Barta bounds for the 2pσ level of NB¹¹⁺ at R = 0.8

An electron in ℝ³ has H = −½Δ − 7/r_A − 5/r_B in atomic units, with A and B fixed 0.8 apart. With ξ = (r_A+r_B)/0.8 and η = (r_B−r_A)/0.8, 2pσ is f(ξ)g(η), where f has no node and g has one node. We enclose its energy E without any integral.

Bounds are rounded outwards (lower ones down, upper ones up). Gaps come from the printed bounds.

For E = −(25/8)p², 2r_Ar_B(H−E) acts on fg as the sum of
X = −(ξ²−1)∂² − 2ξ∂ + p²(ξ²−1) − 9.6ξ and Y = −(1−η²)∂² + 2η∂ + p²(1−η²) − 1.6η.
X's lowest eigenvalue α and Y's second β grow with p and cancel at 2pσ, so α + β ≥ 0 at some p proves E ≥ −(25/8)p². Barta's inequality, applied between the nodes, keeps them within the ranges of Xf/f and Yg/g for trial functions with the right numbers of nodes. These ratios have poles unless Xf and Yg vanish at the nodes.

From below, take p = 2.65, t = (ξ−1)/(ξ+1) in [0,1), and f = (ξ+1)^(0.82) e^(−2.65ξ)h(t). Then Xf/f has the term (5.3×1.82 − 9.6)ξ ≥ 0.046, and the rest is −5.166 − 0.672t − [t(1−t)²h″ + (1 − 10.96t − 0.64t²)h′]/h. Put h = exp(∫v dt) with v = 0.06. That makes the rest
−5.226 − 0.018t + 0.046t² − 0.004t³,
whose turning and end values are −5.226 at t = 0, −5.228 at 0.21 and −5.202 at 1. Adding the ξ term's 0.046, α ≥ −5.19.
Put g = (η−0.76)exp(∫v dη) with v = ℓ + (η−0.76)(2.25 + 0.52η), where ℓ ≈ 1.799 has the least degree that makes Yg vanish at 0.76. Then Yg/g = 7.023 − 1.6η − 7.023η² − (1−η²)(1.863 + 1.371η + 3.533η² + 1.929η³ + 0.270η⁴) + 2η(0.089 + 1.855η + 0.52η²) − (−0.235 − 2.558η − 4.5η² − 1.04η³), the last bracket coming from differentiating the factor (η−0.76). That is
5.395 − 0.234η − 0.483η² + 1.522η³ + 3.263η⁴ + 1.929η⁵ + 0.270η⁶,
whose turning and end values are 5.227 at η = −1, 5.415 at −0.17, 5.344 at 0.24 and 11.661 at 1. So β ≥ 5.22, α + β ≥ 0.03, and E ≥ −(25/8)(2.65)² ≥ −21.95. Here and below, coefficients are shown rounded, but each step and value uses the exact ones.

From above, take p = 2.59, and f = (ξ+1)^(0.85) e^(−2.59ξ)h(t). Then Xf/f has the term (5.18×1.85 − 9.6)ξ ≤ −0.017, and the rest is −5.253 − 0.7225t − [t(1−t)²h″ + (1 − 10.66t − 0.7t²)h′]/h. Put h = exp(∫v dt) with v = 0.06. That makes the rest
−5.313 − 0.0865t + 0.0492t² − 0.0036t³,
whose turning and end values are −5.3130 at t = 0, −5.3539 at 0.99 and −5.3539 at 1. Adding the ξ term's −0.017, α ≤ −5.330.
Put g = (η−0.48)exp(∫v dη) with v = ℓ + (η−0.48)(1.48 + 0.27η), where ℓ ≈ 0.6237 has the least degree that makes Yg vanish at 0.48. Then Yg/g = 6.7081 − 1.6η − 6.7081η² − (1−η²)(1.3579 + 0.3058η + 1.7768η² + 0.7292η³ + 0.0729η⁴) + 2η(−0.0867 + 1.3504η + 0.27η²) − (0.3612 − 0.7074η − 2.96η² − 0.54η³)
= 4.9889 − 1.3718η − 1.4661η² + 0.6566η³ + 1.7039η⁴ + 0.7292η⁵ + 0.0729η⁶,
whose turning and end values are 5.2856 at η = −1, 5.2830 at −0.93, 5.3120 at −0.54, 4.0517 at 0.64 and 5.3136 at 1. So β ≤ 5.314, α + β ≤ −0.016, and E ≤ −(25/8)(2.59)² ≤ −20.96.

At p = 2.65, α's floor −5.19 becomes −5.80 without the coefficient 0.06. At p = 2.65, β's floor 5.22 becomes 4.51 with the node 0.76 at 0.71, 4.25 with the node 0.76 at 0.81, −2.70 without the coefficient 2.25 and 4.16 without the coefficient 0.52. Without (ξ+1)^(0.82), Xf/f would fall like −4.3ξ and give no bound.

Tuning p, the nodes and the polynomials in the two exponents, of the listed degrees in t and η, gives these bounds on E. It starts from a fit to the finite-difference results below. The slack is how far the floors lie under α and β at the true p.
degrees | lower | upper | gap/(−E) | slack under α, β | time
0, 1 | −45.7 | −14.1 | 149% | 0.6, 3 | 50 ms
0, 2 | −23.6 | −20.3 | 16% | 0.6, 0.1 | 80 ms
1, 3 | −21.61 | −21.07 | 2.5% | 0.0003, 0.1 | 90 ms
1, 4 | −21.33 | −21.20 | 0.61% | 0.0003, 0.02 | 80 ms
2, 5 | −21.288 | −21.248 | 0.19% | 2×10⁻⁵, 0.007 | 80 ms
3, 7 | −21.2642 | −21.2609 | 0.016% | <10⁻⁶, 0.0004 | 0.1 s
4, 9 | −21.26305 | −21.26278 | 0.0013% | <10⁻⁶, 3×10⁻⁵ | 0.1 s

Finite differences, uncertified, give E ≈ −21.2629 and α = −β ≈ −5.288, with g vanishing at η ≈ 0.541.